Shooting with a truncated series for a quartic-plus-sextic potential in three dimensions

(a) A particle in three dimensions has H = −∇² + V with V = r⁶ + r⁴/4 (ħ²/2m = 1). E₀ is its lowest energy. Enclose E₀ with a few terms of a Taylor series.
(b) E₀ is its lowest energy with angular momentum ℓ = 1. The rest is as in (a).
(c) E₀ is its lowest energy with angular momentum ℓ = 2. The rest is as in (a).

(a) The ground state has no node, so work among radial states. Here ∇²ψ = ψ″ + 2ψ′/r, with weight r².

Solve (H − E)Pφ = 0 by a series P = Σcₙrⁿ with c₀ = 1, and cut it off, leaving (H − E)Pφ = Rφ. If P > 0 and R ≥ 0, Barta's inequality gives E₀ ≥ E. If R ≤ 0 up to a first zero of P, then Pφ cut off there is a trial state, and E₀ ≤ E.

With E = 3 and φ = e^(−5r²/4), n(n + 1)cₙ = (5n − 11/2)cₙ₋₂ − (25/4)cₙ₋₄ + (1/4)cₙ₋₆ + cₙ₋₈. So c₂ = (9/2)/6 = 3/4 and c₄ = (87/8 − 25/4)/20 = 37/160. Stopping there,
  P = 37r⁴/160 + 3r²/4 + 1 > 0
  R = 37r¹⁰/160 + 517r⁸/640 − 33r⁶/128 + 393r⁴/320 = r⁴(r² − 1)²(37r²/160 + 393/320) + 27r⁸/640 + 1259r⁶/640 ≥ 0
so E₀ ≥ 3.

With E = 5 and φ = e^(−3r²/2), n(n + 1)cₙ = (6n − 8)cₙ₋₂ − 9cₙ₋₄ + (1/4)cₙ₋₆ + cₙ₋₈. So c₂ = 4/6 = 2/3, c₄ = (32/3 − 9)/20 = 1/12 and c₆ = (7/3 − 6 + 1/4)/42 = −41/504. Stopping there,
  P(3) = 1 + 6 + 27/4 − 3321/56 < 0
  −R = 41r¹²/504 − 127r¹⁰/2016 − 159r⁸/112 + 715r⁶/252 = r⁶(r² − 3)²(41r²/504 + 353/2016) + (1/4)r⁶(r² − 185/84)² + 153r⁶/3136 ≥ 0 up to r = 3
so E₀ ≤ 5.

So 3.00 ≤ E₀ ≤ 5.00, a gap of 44% of the zero-point energy. Numerically (uncertified) E₀ ≈ 4.527. On the same scale the lower bound misses it by 34%, and the upper by 10%.

(b) Writing ψ = rYf(r), with Y a spherical harmonic, makes f a radial function in 5 dimensions, with ∇²f = f″ + 4f′/r and weight r⁴.

With E = 7 and φ = e^(−3r²/2), n(n + 3)cₙ = (6n − 4)cₙ₋₂ − 9cₙ₋₄ + (1/4)cₙ₋₆ + cₙ₋₈. So c₂ = 8/10 = 4/5 and c₄ = (16 − 9)/28 = 1/4. Stopping there,
  P = r⁴/4 + 4r²/5 + 1 > 0
  R = r¹⁰/4 + 69r⁸/80 − 21r⁶/20 + 21r⁴/20 = (21/80)r⁴(r² − 2)² + r¹⁰/4 + 3r⁸/5 ≥ 0
so E₀ ≥ 7.

With E = 10 and φ = e^(−r²), n(n + 3)cₙ = (4n − 8)cₙ₋₂ − 4cₙ₋₄ + (1/4)cₙ₋₆ + cₙ₋₈. So c₂ = 0/10 = 0 and c₄ = (−4)/28 = −1/7. Stopping there,
  P(2) = 1 − 16/7 < 0
  −R = r¹⁰/7 + r⁸/28 − 11r⁶/7 + 57r⁴/28 = r⁴(r² − 2)²(r²/7 + 69/140) + (4/35)r⁴(r² − 3/4)² ≥ 0 up to r = 2
so E₀ ≤ 10.

So 7.00 ≤ E₀ ≤ 10.00, a gap of 34% of the height above the bottom of the well. Numerically (uncertified) E₀ ≈ 8.790. On the same scale the lower bound misses it by 20%, and the upper by 14%.

(c) Writing ψ = r²Yf(r), with Y a spherical harmonic, makes f a radial function in 7 dimensions, with ∇²f = f″ + 6f′/r and weight r⁶.

With E = 12 and φ = e^(−7r²/4), n(n + 5)cₙ = (7n − 3/2)cₙ₋₂ − (49/4)cₙ₋₄ + (1/4)cₙ₋₆ + cₙ₋₈. So c₂ = (25/2)/14 = 25/28 and c₄ = (1325/56 − 49/4)/36 = 71/224. Stopping there,
  P = 71r⁴/224 + 25r²/28 + 1 > 0
  R = 71r¹⁰/224 + 871r⁸/896 − 2383r⁶/896 + 963r⁴/448 = r⁴(r² − 1)²(71r²/224 + 1439/896) + 211r⁶/896 + 487r⁴/896 ≥ 0
so E₀ ≥ 12.

With E = 15 and φ = e^(−3r²/2), n(n + 5)cₙ = (6n − 6)cₙ₋₂ − 9cₙ₋₄ + (1/4)cₙ₋₆ + cₙ₋₈. So c₂ = 6/14 = 3/7, c₄ = (54/7 − 9)/36 = −1/28 and c₆ = (−15/14 − 27/7 + 1/4)/66 = −131/1848. Stopping there,
  P(2) = 1 + 12/7 − 4/7 − 1048/231 < 0
  −R = 131r¹²/1848 + 395r¹⁰/7392 − 1303r⁸/1232 + 477r⁶/308 = r⁶(r² − 2)²(131r²/1848 + 2491/7392) + 25r⁸/3696 + 53r⁶/264 ≥ 0 up to r = 2
so E₀ ≤ 15.

So 12.0 ≤ E₀ ≤ 15.0, a gap of 22% of the height above the bottom of the well. Numerically (uncertified) E₀ ≈ 13.82. On the same scale the lower bound misses it by 13%, and the upper by 8.5%.